Ground-state phase diagram of the Ising model on the checkerboard lattice

The infinite checkerboard lattice consists of the integer points (x, y) with x + y odd, with metric R² = x² + y². Only symmetries that also keep the grid of points with x and y both even count. Each site has a spin σ = ±1, and H = Σ J σᵢσⱼ + Σ Y σᵢσⱼσₖσₗ, counting each pair once, with couplings labelled by symmetry class. Y acts on every image of the square (1,0), (0,1), (2,1), (1,2) (1/2 per site).

class | R² | example | pairs per site
1 | 2 | (1,0) to (0,1) | 2
2 | 4 | (−1,0) to (1,0) | 1

Bound the ground-state energy per site, E₀, for all real J₁, J₂ and Y.

With spatial averages C = ⟨σᵢσⱼ⟩ and U = ⟨σᵢσⱼσₖσₗ⟩, the energy per site is E = 2J₁C₁ + J₂C₂ + (1/2)YU. An inequality that holds in every state of a small cluster can be averaged over all the cluster's symmetry images. That makes it a linear constraint on these moments in any configuration, periodic or not. Below, a, b, c, … are the values on a cluster's sites, in order, and brackets give the classes of their pairs.

On the right triangle a (−1,0), b (1,0), c (0,1) [ac, bc in class 1; ab in 2], ⟨(a+b−c)²⟩ = 3 − 4C₁ + 2C₂ ≥ 1, as the sum is odd, so L₁ = 1 − 2C₁ + C₂ ≥ 0.
On the sites of L₁, (a+b+c)² ≥ 1 gives L₂ = 1 + 2C₁ + C₂ ≥ 0.
On the square a (1,0), b (0,1), c (2,1), d (1,2), add these lines, whose means follow the arrows:
  −(ab + ac + bd + cd) → −4C₁
  2abcd → 2U
Over 2⁴ states the least sum is −2, so L₃ = 1 − 2C₁ + U ≥ 0.
On the sites of L₃, add:
  ab + ac + bd + cd → 4C₁
  2abcd → 2U
Over 2⁴ states the least sum is −2, so L₄ = 1 + 2C₁ + U ≥ 0.

These, with the obvious 1 − C₂ ≥ 0 and 1 − U ≥ 0, enclose a polytope with 5 vertices. As E is linear, its least value at a vertex bounds E₀ from below.

vertex | k with Lₖ = 0 | C₁ | C₂ | U | E
I | 1, 3 | 1 | 1 | 1 | (4J₁ + 2J₂ + Y)/2
II | 2, 4 | −1 | 1 | 1 | (2J₂ + Y − 4J₁)/2
III | 3, 4 | 0 | 1 | −1 | (2J₂ − Y)/2
IV | 1, 2 | 0 | −1 | 1 | (Y − 2J₂)/2
V | 1, 2, 3, 4 | 0 | −1 | −1 | (−2J₂ − Y)/2

Periodic structures realize these:
I: σ = +1 everywhere.
II: σ = −1 only where x ≡ 1 mod 2 (2-site cell).
III: σ = +1 only where y ≡ 0 mod 4 (4-site cell).
IV: σ = −1 only where x − y ≡ 1 mod 4 (4-site √2×√2 cell).
V: σ = −1 only at (1,0), (0,1), (1,2), (2,3), with periods (4,0), (0,4) (8-site 2×2 cell).

As all 5 are realized, the bound is always exact. A realized vertex is a ground state wherever no adjacent vertex (in brackets) is lower:
I: J₁ ≤ 0 (II), 2J₁ + Y ≤ 0 (III), J₁ + J₂ ≤ 0 (IV), 2J₁ + 2J₂ + Y ≤ 0 (V).
II: J₁ ≥ 0 (I), 2J₁ ≥ Y (III), J₁ ≥ J₂ (IV), 2J₁ ≥ 2J₂ + Y (V).
III: 2J₁ + Y ≥ 0 (I), Y ≥ 2J₁ (II), J₂ ≤ 0 (V).
IV: J₁ + J₂ ≥ 0 (I), J₂ ≥ J₁ (II), Y ≤ 0 (V).
V: 2J₁ + 2J₂ + Y ≥ 0 (I), 2J₂ + Y ≥ 2J₁ (II), J₂ ≥ 0 (III), Y ≥ 0 (IV).

The last table starts from the box in which each moment has its own range, and admits the Lₖ by cluster size. It counts the region's vertices and those that a structure realizes. The searches whose results were kept took 0.3 s.

inequalities | vertices | realized | relative volume
none | 8 | 2 | 3.00
up to 3 sites | 6 | 4 | 1.50
up to 4 sites | 5 | 5 | 1.00